Sum-rule bounds on the frontier π polarizability of 1,4-cyclohexadiene

1,4-Cyclohexadiene, C₆H₈, has the SMILES C1=CCC=CC1, whose order numbers its heavy atoms. Its heavy atoms are held planar, with these (x, y, z) in Å and their images under x → −x, y → −y and z → −z: C1 (0, −1.26, −0.67), C3 (0, 0, 1.50), H on C3 (−0.87, 0, 2.18). The other hydrogens lie on the outer bisectors, with C–H = 1.09 Å. π means odd in x. Ĥ is the Coulomb Hamiltonian of 8 π electrons (36 more are frozen) in 8 orbitals: π₁² π₂² π₃² π₄² of Hartree–Fock (RHF) in cc-pVDZ, and the 4 virtual π combinations closest to the STO-3G space. Its rounded integrals define a finite-basis problem, not the continuum one. Energies are in Eh, with totals counted from E(RHF) = −231.852 Eh. The Fock levels are π₁ −0.591 (33% on H), π₂ −0.557 (45% on H), π₃ −0.359, π₄ −0.329, π₅ 0.288, π₆ 0.294, π₇ 0.639 (48% on H) and π₈ 0.683 (40% on H). Percentages are uncertified weights of orbitals on atoms (all H together) and, below, of vectors in excitations i → a of the RHF determinant (only the largest are listed).

ψ is the lowest of 480 ¹Ag states (in D₂h). An excited state n, at ω above it, has strength s = |⟨n|Z|ψ⟩|², where Z sums the electrons' coordinates. Bound α_zz = 2Σs/ω, and likewise α_yy, in atomic units, from the sums m_k = Σsωᵏ, which are expectation values in ψ, and a sharp floor under ω. Bounds are rounded outwards. Widths are taken from the printed bounds; other table entries, intermediate steps and diagnostics use unrounded values.

Z takes ψ into 444 excited ¹B₁u states, as 47% π₄ → π₅, 26% π₃ → π₆ and 10% π₂ → π₇. The lowest (95% π₄ → π₅) has ω ≥ Δ = 0.465. Both ψ and Δ come from an untimed diagonalization, and are then verified. The sums are m₀ = 6.94064, m₁ = 3.80904, m₂ = 2.26501 and m₃ = 1.49155. Putting every ω at Δ gives Unsöld's α_zz ≤ 2m₀/Δ = 13.881/0.465 ≈ 29.9. The mean is a₁ = m₁/m₀ = 0.54880, so by convexity α_zz ≥ 13.881/0.54880 ≈ 25.2. With the variance b₁² = m₂/m₀ − a₁² ≈ 0.02516, the worst case is a 2×2 matrix with elements a₁, b₁ and a* that has one level at Δ. That needs a* = 0.465 + 0.02516/(0.54880 − 0.465) ≈ 0.7652, so α_zz ≤ 13.881/(0.54880 − 0.02516/0.7652) ≈ 27.0. From m₃ the true element is a₂ ≈ 0.8745, and 13.881/(0.54880 − 0.02516/0.8745) ≈ 26.692 is a lower bound again. In general the sums through m_2k fix k Lanczos steps, and α_zz = 2m₀/(a₁ − b₁²/(a₂ − b₂²/…)). As the derivatives of 1/ω alternate in sign, this is too low when cut off after a_k (Gauss), and too high when closed by the a* that puts a pole at Δ (Radau):
k | a_k | b_k | a* | α_zz ≥ | ≤ | width/middle
1 | 0.5488 | 0.1586 | 0.7652 | 25.2 | 27.0 | 6.9%
2 | 0.8745 | 0.1775 | 0.7532 | 26.692 | 26.768 | 0.28%
3 | 1.382 | 0.4356 | 0.7669 | 26.7324 | 26.7414 | 0.034%
4 | 1.095 | 0.3946 | 0.9399 | 26.7383 | 26.7396 | 0.0049%

The 4 steps take 0.5 ms. At k = 2, Gauss puts the rounded strengths 5.956 at 0.484 and 0.984 at 0.939, and Radau 5.011 at 0.465, 1.440 at 0.674 and 0.489 at 1.037. The uncertified spectrum's main lines are 3.59 at 0.466 (95% π₄ → π₅), 2.12 at 0.502 (95% π₃ → π₆) and 0.362 at 0.767 (66% π₄ → π₈). Radau's pole at Δ gives 81% of its bound, and the real level 58% of α_zz. The upper side has 38% of the unrounded slack. The oscillator strengths sum to 2m₁ = 7.62, against 8 active electrons.

Y takes ψ into 420 excited ¹B₂u states, as 55% π₂ → π₆ and 39% π₃ → π₇. The lowest (80% π₂ → π₆) has ω ≥ Δ = 0.627. Here m₀ = 0.8660, so α_yy ≤ 1.732/0.627 ≈ 2.77, and then:
k | a_k | b_k | a* | α_yy ≥ | ≤ | width/middle
1 | 0.7183 | 0.09339 | 0.7225 | 2.411 | 2.453 | 1.7%
2 | 1.014 | 0.4358 | 1.279 | 2.4403 | 2.4455 | 0.21%
3 | 1.497 | 0.3859 | 1.309 | 2.44460 | 2.44502 | 0.017%

By each table's last row, the difference α_zz − α_yy lies in [24.29328, 24.29500], and its sign is settled at k = 1. At a frequency ν < 0.465, 2/ω becomes 1/(ω − ν) + 1/(ω + ν). At k = 4, the ν² coefficient of α_zz lies in [108.718, 108.814], and α_zz(ν) in:
ν | k = 1 | k = 2 | k = 4
0.14 | [27.0, 29.4] | [28.98, 29.13] | [29.0650, 29.0692]
0.28 | [34.1, 40.7] | [39.24, 40.00] | [39.625, 39.676]
0.42 | [61.0, 131.5] | [101, 126] | [110.6, 116.6]